The curvature of the energy in N for hard-core bosons on a triangle with a tail

The bonds ⟨ij⟩ are 1–2, 1–3, 2–3, 3–4. N bosons, at most one to a site, have H = Σ [V nᵢnⱼ − t(bᵢ†bⱼ + bⱼ†bᵢ)]. With E(N) the lowest eigenvalue, is G = E(N + 1) + E(N − 1) − 2E(N) positive?
  (a) N = 2; t = 1; V = 1
  (b) N = 2; t = 1; V = −1
  (c) N = 2; t = 3; V = −4

Bounds are rounded outwards (lower ones down, upper ones up). Percentages come from the rounded numbers as printed.

(a) Take N = 1. No off-diagonal element is positive, so by Perron–Frobenius some ground state is nonnegative and has every symmetry. Up to the site permutation (1 2), the amplitudes (with their weights) are ψ₁ on 1000 (2), ψ₂ on 0010 (1), ψ₃ on 0001 (1). The weight w counts the configurations that share an amplitude. H is symmetric for the squared norm Σ wψ², and ⟨H⟩ = Σ wψ(Hψ)/Σ wψ². On the amplitudes, H acts as
  (Hψ)₁ = −ψ₁ − ψ₂
  (Hψ)₂ = −2ψ₁ − ψ₃
  (Hψ)₃ = −ψ₂
For any positive ψ, the lowest level is a weighted average of the entry-by-entry ratios Hψ/ψ, as the overlap of ψ with that nonnegative ground state shows. So the least ratio is a lower bound (Barta), while ⟨H⟩ is an upper bound. ψ = (29, 34, 16) gives Hψ = (−63, −74, −34), with ratios of about −2.17, −2.18, −2.125. The least gives E(1) ≥ −37/17 ≥ −2.1765, and ⟨H⟩ = (−3654 − 2516 − 544)/(1682 + 1156 + 256) = −3357/1547 ≤ −2.1700.

Take N = 2. The amplitudes (with their weights) are ψ₁ on 1100 (1), ψ₂ on 1010 (2), ψ₃ on 1001 (2), ψ₄ on 0011 (1). Now
  (Hψ)₁ = ψ₁ − 2ψ₂
  (Hψ)₂ = −ψ₁ − ψ₃
  (Hψ)₃ = −ψ₂ − ψ₃ − ψ₄
  (Hψ)₄ = −2ψ₃ + ψ₄
ψ = (13, 21, 34, 21) gives Hψ = (−29, −47, −76, −47), with ratios of about −2.23, −2.24, −2.24, −2.24. The least gives E(2) ≥ −47/21 ≥ −2.2381, and ⟨H⟩ = (−377 − 1974 − 5168 − 987)/(169 + 882 + 2312 + 441) = −4253/1902 ≤ −2.2360.

Take N = 3. The amplitudes (with their weights) are ψ₁ on 1110 (1), ψ₂ on 1101 (1), ψ₃ on 1011 (2). Now
  (Hψ)₁ = 3ψ₁ − ψ₂
  (Hψ)₂ = −ψ₁ + ψ₂ − 2ψ₃
  (Hψ)₃ = −ψ₂ + ψ₃
ψ = (11, 39, 25) gives Hψ = (−6, −22, −14), with ratios of about −0.55, −0.56, −0.56. The least gives E(3) ≥ −22/39 ≥ −0.5642, and ⟨H⟩ = (−66 − 858 − 700)/(121 + 1521 + 1250) = −406/723 ≤ −0.5615.

Hence G ≥ −0.5642 − 2.1765 − 2·(−2.236) = 1.7313 and G ≤ −0.5615 − 2.17 − 2·(−2.2381) = 1.7447, a range of 0.77% of the uncertified numerical value 1.740. So G > 0, and at any chemical potential μ strictly between −0.0595 and 1.6718, E − μN is lower at N = 2 than at 1 or 3.

(b) Take N = 1. Up to the site permutation (1 2), the amplitudes (with their weights) are ψ₁ on 1000 (2), ψ₂ on 0010 (1), ψ₃ on 0001 (1). Now
  (Hψ)₁ = −ψ₁ − ψ₂
  (Hψ)₂ = −2ψ₁ − ψ₃
  (Hψ)₃ = −ψ₂
ψ = (29, 34, 16) gives Hψ = (−63, −74, −34), with ratios of about −2.17, −2.18, −2.125. The least gives E(1) ≥ −37/17 ≥ −2.1765, and ⟨H⟩ = (−3654 − 2516 − 544)/(1682 + 1156 + 256) = −3357/1547 ≤ −2.1700.

Take N = 2. The amplitudes (with their weights) are ψ₁ on 1100 (1), ψ₂ on 1010 (2), ψ₃ on 1001 (2), ψ₄ on 0011 (1). Now
  (Hψ)₁ = −ψ₁ − 2ψ₂
  (Hψ)₂ = −ψ₁ − 2ψ₂ − ψ₃
  (Hψ)₃ = −ψ₂ − ψ₃ − ψ₄
  (Hψ)₄ = −2ψ₃ − ψ₄
ψ = (24, 29, 18, 15) gives Hψ = (−82, −100, −62, −51), with ratios of about −3.42, −3.45, −3.44, −3.4. The least gives E(2) ≥ −100/29 ≥ −3.4483, and ⟨H⟩ = (−1968 − 5800 − 2232 − 765)/(576 + 1682 + 648 + 225) ≤ −3.4381.

Take N = 3. The amplitudes (with their weights) are ψ₁ on 1110 (1), ψ₂ on 1101 (1), ψ₃ on 1011 (2). Now
  (Hψ)₁ = −3ψ₁ − ψ₂
  (Hψ)₂ = −ψ₁ − ψ₂ − 2ψ₃
  (Hψ)₃ = −ψ₂ − 3ψ₃
ψ = (1, 1, 1) gives Hψ = (−4, −4, −4), and the ratios are all equal, so E(3) = −4.

Hence G ≥ −4 − 2.1765 − 2·(−3.4381) = 0.6997 and G ≤ −4 − 2.17 − 2·(−3.4483) = 0.7266, a range of 3.8% of the numerical value 0.706. So G > 0, and at any chemical potential μ strictly between −1.2616 and −0.5619, E − μN is lower at N = 2 than at 1 or 3.

(c) Take N = 1. Up to the site permutation (1 2), the amplitudes (with their weights) are ψ₁ on 1000 (2), ψ₂ on 0010 (1), ψ₃ on 0001 (1). Now
  (Hψ)₁ = −3ψ₁ − 3ψ₂
  (Hψ)₂ = −6ψ₁ − 3ψ₃
  (Hψ)₃ = −3ψ₂
ψ = (29, 34, 16) gives Hψ = (−189, −222, −102), with ratios of about −6.52, −6.53, −6.375. The least gives E(1) ≥ −111/17 ≥ −6.5295, and ⟨H⟩ = (−10962 − 7548 − 1632)/(1682 + 1156 + 256) ≤ −6.5100.

Take N = 2. The amplitudes (with their weights) are ψ₁ on 1100 (1), ψ₂ on 1010 (2), ψ₃ on 1001 (2), ψ₄ on 0011 (1). Now
  (Hψ)₁ = −4ψ₁ − 6ψ₂
  (Hψ)₂ = −3ψ₁ − 7ψ₂ − 3ψ₃
  (Hψ)₃ = −3ψ₂ − 3ψ₃ − 3ψ₄
  (Hψ)₄ = −6ψ₃ − 4ψ₄
ψ = (11, 13, 7, 6) gives Hψ = (−122, −145, −78, −66), with ratios of about −11.09, −11.15, −11.14, −11. The least gives E(2) ≥ −145/13 ≥ −11.1539, and ⟨H⟩ = (−1342 − 3770 − 1092 − 396)/(121 + 338 + 98 + 36) = −6600/593 ≤ −11.1298.

Take N = 3. The amplitudes (with their weights) are ψ₁ on 1110 (1), ψ₂ on 1101 (1), ψ₃ on 1011 (2). Now
  (Hψ)₁ = −12ψ₁ − 3ψ₂
  (Hψ)₂ = −3ψ₁ − 4ψ₂ − 6ψ₃
  (Hψ)₃ = −3ψ₂ − 11ψ₃
ψ = (40, 28, 27) gives Hψ = (−564, −394, −381), with ratios of about −14.1, −14.07, −14.11. The least gives E(3) ≥ −127/9 ≥ −14.1112, and ⟨H⟩ = (−22560 − 11032 − 20574)/(1600 + 784 + 1458) ≤ −14.0983.

Hence G ≥ −14.1112 − 6.5295 − 2·(−11.1298) = 1.6189 and G ≤ −14.0983 − 6.51 − 2·(−11.1539) = 1.6995, a range of 4.9% of the numerical value 1.651. So G > 0, and at any chemical potential μ strictly between −4.6003 and −2.9814, E − μN is lower at N = 2 than at 1 or 3.